A particle in a polyomino of 20 squares

A B C · ·
D E F G ·
H I J K L
M N O P ·
Q R S T ·

A to T are unit squares. Bound the lowest eigenvalue λ of the continuum −∇² in the lettered region, with ψ = 0 on its walls. How much does λ rise when one square is removed?

Bounds, including those on each rise, are rounded outwards (lower ones down, upper ones up). Gaps and rises come from the printed bounds.

Enlarging the region lowers λ, so the enclosing 5×5 box gives λ ≥ π²(1/25 + 1/25) ≥ 0.7895. Rounding it into a disc of the same area 20 also lowers it (Faber–Krahn), so λ ≥ 2.4048²π/20 ≥ 0.9084. Along a wall-to-wall chord of length ℓ, the kinetic energy is at least π²/ℓ² per unit probability. Summed over the axis-parallel chords through a point, 1/ℓ² is 1/25 + 1/25 = 2/25 in H, I and J; 1/25 + 1/16 = 41/400 in D, E, F, K, M, N, O, Q, R and S; 1/16 + 1/16 = 1/8 in G, P and T; 1/25 + 1/9 = 34/225 in A, B and C; 1/25 + 1 = 26/25 in L. So λ ≥ 2π²/25 ≥ 0.7895.

The inscribed 4×4 rectangle DEFGHIJKMNOPQRST gives λ ≤ π²/8 ≤ 1.234. A better trial state mixes the normalized ground states of two rectangles, each extended by zero: u₁ on DEFGHIJKMNOPQRST (4×4, level 1.234) and u₂ on ABCDEFHIJMNOQRS (3×5, level 1.492). Where they overlap, (∫uᵢuⱼ, ∫∇uᵢ·∇uⱼ) is (0.828, 0.839) for u₁u₂. These are rounded to the safe side, and ψ = 5u₁ + 2u₂ has ∫ψ² ≥ 45.56 and ∫|∇ψ|² ≤ 53.598, so λ ≤ 1.177.

Hersch's method gives each shared edge its own number p, and adds p∫ψ² over that edge to the energy on one side and −p∫ψ² on the other, which changes nothing in total. Each square then separates into intervals with these Robin coefficients at their ends (∞ at walls), and λ is at least the lowest square's level. The table gives each interval's two coefficients and its ground state, with rounded constants and coordinates measured within the square, and adds up the exact levels, each rounded down.

square | x ends: ground state | y ends: ground state | level ≥
A | (∞, −0.75): sin(0.845x) | (−0.89, ∞): sin(0.568(1−y)) | 0.713 + 0.322 = 1.035
B | (0.75, 0.13): cos(0.864x − 0.71) | (−0.9, ∞): sin(0.542(1−y)) | 0.746 + 0.294 = 1.040
C | (−0.13, ∞): sin(1.48(1−x)) | (−1.36, ∞): sinh(1.08(1−y)) | 2.200 − 1.161 = 1.039
D | (∞, −0.77): sin(0.812x) | (−0.23, 0.89): cos(0.609y + 0.36) | 0.659 + 0.371 = 1.030
E | (0.77, 0.09): cos(0.845x − 0.74) | (−0.27, 0.9): sin(0.564(1−y) + 0.56) | 0.714 + 0.318 = 1.032
F | (−0.09, 1.02): cos(0.796x + 0.11) | (−0.35, 1.36): sin(0.630(1−y) + 0.43) | 0.633 + 0.396 = 1.029
G | (−1.02, ∞): sinh(0.245(1−x)) | (−0.6, ∞): sin(1.05(1−y)) | −0.061 + 1.108 = 1.047
H | (∞, −0.77): sin(0.812x) | (0.17, 0.23): cos(0.621y − 0.27) | 0.659 + 0.386 = 1.045
I | (0.77, 0): cos(0.779(1−x)) | (0.17, 0.27): cos(0.650y − 0.26) | 0.607 + 0.422 = 1.029
J | (0, 0.68): cos(0.742x) | (0.16, 0.35): cos(0.694y − 0.23) | 0.550 + 0.481 = 1.031
K | (−0.68, 2.98): sin(0.393(1−x) + 0.13) | (0.36, 0.6): cos(0.937y − 0.37) | 0.154 + 0.877 = 1.031
L | (−2.98, ∞): sinh(2.96(1−x)) | (∞, ∞): sin(πy) | −8.787 + 9.869 = 1.082
M | (∞, −0.79): sin(0.777x) | (0.85, −0.17): cos(0.659y − 0.91) | 0.604 + 0.434 = 1.038
N | (0.79, −0.02): cos(0.771x − 0.80) | (0.85, −0.17): cos(0.659y − 0.91) | 0.595 + 0.434 = 1.029
O | (0.02, 0.69): cos(0.762x − 0.026) | (0.86, −0.16): cos(0.673y − 0.91) | 0.580 + 0.453 = 1.033
P | (−0.69, ∞): sin(0.935(1−x)) | (0.86, −0.36): sin(0.404y + 0.44) | 0.874 + 0.162 = 1.036
Q | (∞, −0.79): sin(0.777x) | (∞, −0.85): sin(0.661y) | 0.604 + 0.436 = 1.040
R | (0.79, −0.02): cos(0.771x − 0.80) | (∞, −0.85): sin(0.661y) | 0.595 + 0.436 = 1.031
S | (0.02, 0.78): cos(0.799x − 0.025) | (∞, −0.86): sin(0.639y) | 0.637 + 0.408 = 1.045
T | (−0.78, ∞): sin(0.795(1−x)) | (∞, −0.86): sin(0.639y) | 0.631 + 0.408 = 1.039

Hence λ ≥ 1.029, set by F, I and N. Subdividing tightens this. Each row below uses the optimal p on its grid for the lower bound, and Rayleigh–Ritz with piecewise biquadratic functions for the upper one. Graded parts grow as 1:3:5:… from both ends.

parts per side | numbers p | functions | lower | upper | gap/upper | time
1 | 30 | 61 | 1.033 | 1.062 | 2.7% | 6 ms
2 equal | 140 | 281 | 1.042 | 1.059 | 1.6% | 10 ms
4 equal | 600 | 1201 | 1.0497 | 1.0573 | 0.72% | 40 ms
8 equal | 2480 | 4961 | 1.0534 | 1.0568 | 0.32% | 0.2 s
8 graded | 2480 | 4961 | 1.0547 | 1.0565 | 0.17% | 0.2 s
16 graded | 10080 | 20161 | 1.05590 | 1.05638 | 0.045% | 1.3 s

The certificate's 1.029 closes 81% of the gap between Faber–Krahn's 0.9084 and the upper bound 1.05638.

Removing a square can only raise λ. The same method encloses the new level, here for seven of the squares, favouring the well-occupied ones, beside the (uncertified) probability that each held before. Rises are measured from [1.05590, 1.05638].

removed | probability | lower | upper | rise
F | 7.7% | 1.542 | 1.545 | 45% to 47%
H | 3.8% | 1.410 | 1.413 | 33% to 34%
I | 17% | 2.282 | 2.289 | 116% to 117%
J | 16% | 2.245 | 2.251 | 112% to 114%
M | 2.7% | 1.302 | 1.306 | 23% to 24%
N | 12% | 1.732 | 1.737 | 63% to 65%
O | 12% | 1.709 | 1.713 | 61% to 63%